Critical couplings of the well r²/(1 + r²)⁴, from Birman–Schwinger traces

In the continuum in three dimensions, H = −∇² − g v(r) (ħ = 1, mass ½), with v(r) = r²/(1 + r²)⁴. Bound states with ℓ = 0 appear at couplings g₁ < g₂ < …. Bound the first two from the sums Tₙ = Σⱼ gⱼ⁻ⁿ, then repeat for ℓ = 1 and for ℓ = 2.

Bounds are rounded outwards (lower ones down, upper ones up). Percentages come from the printed numbers.

At zero energy the radial function is f, with f″ + 2f′/r = −g v f and f(0) = 1. It decays when the Jost function D(g) = f(∞) vanishes. Expanding f = Σ(−g)ⁿfₙ gives f₀ = 1 and fₙ₊₁(r) = ∫₀^r s v(s) [1 − s/r] fₙ(s) ds, and these nested integrals were enclosed with piecewise Taylor polynomials in 0.8 s. With D = Σ(−g)ⁿdₙ:

d₁ = ∫ r v dr = 1/12 ≈ 0.08333333
d₂ ≈ 0.001430857, d₃ ≈ 0.00001043685, d₄ ≈ 4.204175×10⁻⁸, d₅ ≈ 1.073650×10⁻¹⁰

Decimals are shown rounded, and later steps use unrounded values. D is the determinant Π(1 − g/gⱼ) of a positive kernel, so T₁ = d₁, T₂ = d₁T₁ − 2d₂, and so on by Newton's identities:

T₂ ≈ 0.006944444 − 0.002861714 ≈ 0.004082730
T₃ ≈ 0.0003402275 − 0.0001192381 + 0.0000313105 ≈ 0.0002522999
T₄ ≈ 0.000021024996 − 5.841804×10⁻⁶ + 8.69737×10⁻⁷ − 1.68167×10⁻⁷ ≈ 0.00001588476
T₅ ≈ 1.002369×10⁻⁶

Positivity means Tₙ^(−1/n) < g₁ < Tₙ₋₁/Tₙ. By Bonferroni's inequalities, the first zero of D cut off at order n is a lower bound for odd n and an upper one for even n. A validated node count gives 15.8416142 < g₁ < 15.8416143, and brackets give each printed bound's relative error, from the middle of that interval.

n | Tₙ^(−1/n) | Tₙ₋₁/Tₙ | zero at order n
1 | 12.0 (24%) | none | 12.0 (24%)
2 | 15.65 (1.2%) | 20.5 (29%) | 17.0 (7.3%)
3 | 15.825 (0.10%) | 16.19 (2.2%) | 15.786 (0.35%)
4 | 15.8399 (0.011%) | 15.884 (0.27%) | 15.8440 (0.015%)
5 | 15.84143 (0.0012%) | 15.8473 (0.036%) | 15.841549 (0.00041%)

Four traces also define a 2×2 Ritz problem, (T₁ − gT₂)(T₃ − gT₄) = (T₂ − gT₃)², or g² − 245.1370g + 3636.525 = 0. Its roots G₁ ≈ 15.8609 and G₂ ≈ 229.28 give g₁ ≤ 15.861, 2.2 times closer than T₃/T₄, and g₂ ≤ 230. Taking G₂⁻⁴ ≈ 3.62×10⁻¹⁰ out of T₄ raises that trace's bound from 15.83998 to g₁ ≥ 15.84007, which removes 5.5% of its error. Taking G₁⁻² ≈ 0.0039751 out of T₂ gives g₂ ≥ 96, which is 14% below the node count's g₂ ≈ 111.95.

For ℓ = 1, the kernel is [1 − (s/r)³]/3:
d₁ = ∫ r v dr/3 = 1/36 ≈ 0.02777778
d₂ ≈ 0.0002708997, d₃ ≈ 1.352102×10⁻⁶, d₄ ≈ 4.100382×10⁻⁹
T₂ ≈ 0.0007716049 − 0.0005417994 ≈ 0.0002298055
T₃ ≈ 6.3834871×10⁻⁶ − 7.5249917×10⁻⁶ + 4.0563052×10⁻⁶ ≈ 2.914801×10⁻⁶
T₄ ≈ 8.096668×10⁻⁸ − 6.225425×10⁻⁸ + 3.755838×10⁻⁸ − 1.640153×10⁻⁸ ≈ 3.986928×10⁻⁸
Then g² − 657.0031g + 42268.81 = 0, so 70.77 ≤ g₁ ≤ 72.3 and, from T₂, 161 ≤ g₂ ≤ 585.

For ℓ = 2, the kernel is [1 − (s/r)⁵]/5:
d₁ = ∫ r v dr/5 = 1/60 ≈ 0.01666667
d₂ ≈ 0.0001120041, d₃ ≈ 4.185324×10⁻⁷, d₄ ≈ 1.003463×10⁻⁹
T₂ ≈ 0.00027777778 − 0.00022400815 ≈ 0.00005376963
T₃ ≈ 8.9616045×10⁻⁷ − 1.86673459×10⁻⁶ + 1.25559711×10⁻⁶ ≈ 2.850230×10⁻⁷
T₄ ≈ 4.7503828×10⁻⁹ − 6.0224173×10⁻⁹ + 6.9755395×10⁻⁹ − 4.0138523×10⁻⁹ ≈ 1.689653×10⁻⁹
Then g² − 1335.077g + 193387.7 = 0, so 155.9 ≤ g₁ ≤ 165.4 and, from T₃, 250 ≤ g₂ ≤ 1170.

In these two cases node counts give g₁ ≈ 71.006 and 157.89, and g₂ ≈ 211.87 and 343.76, so g₂/g₁ goes from 7.07 to 2.98 and 2.18. Bargmann's 1/T₁ now falls short of g₁ by 49% and 62%, and T₂^(−1/2) by 7.1% and 14%. These intervals don't order the second ℓ = 0 level and the first ℓ = 2 level, which the node count puts at g ≈ 111.95 and 157.89.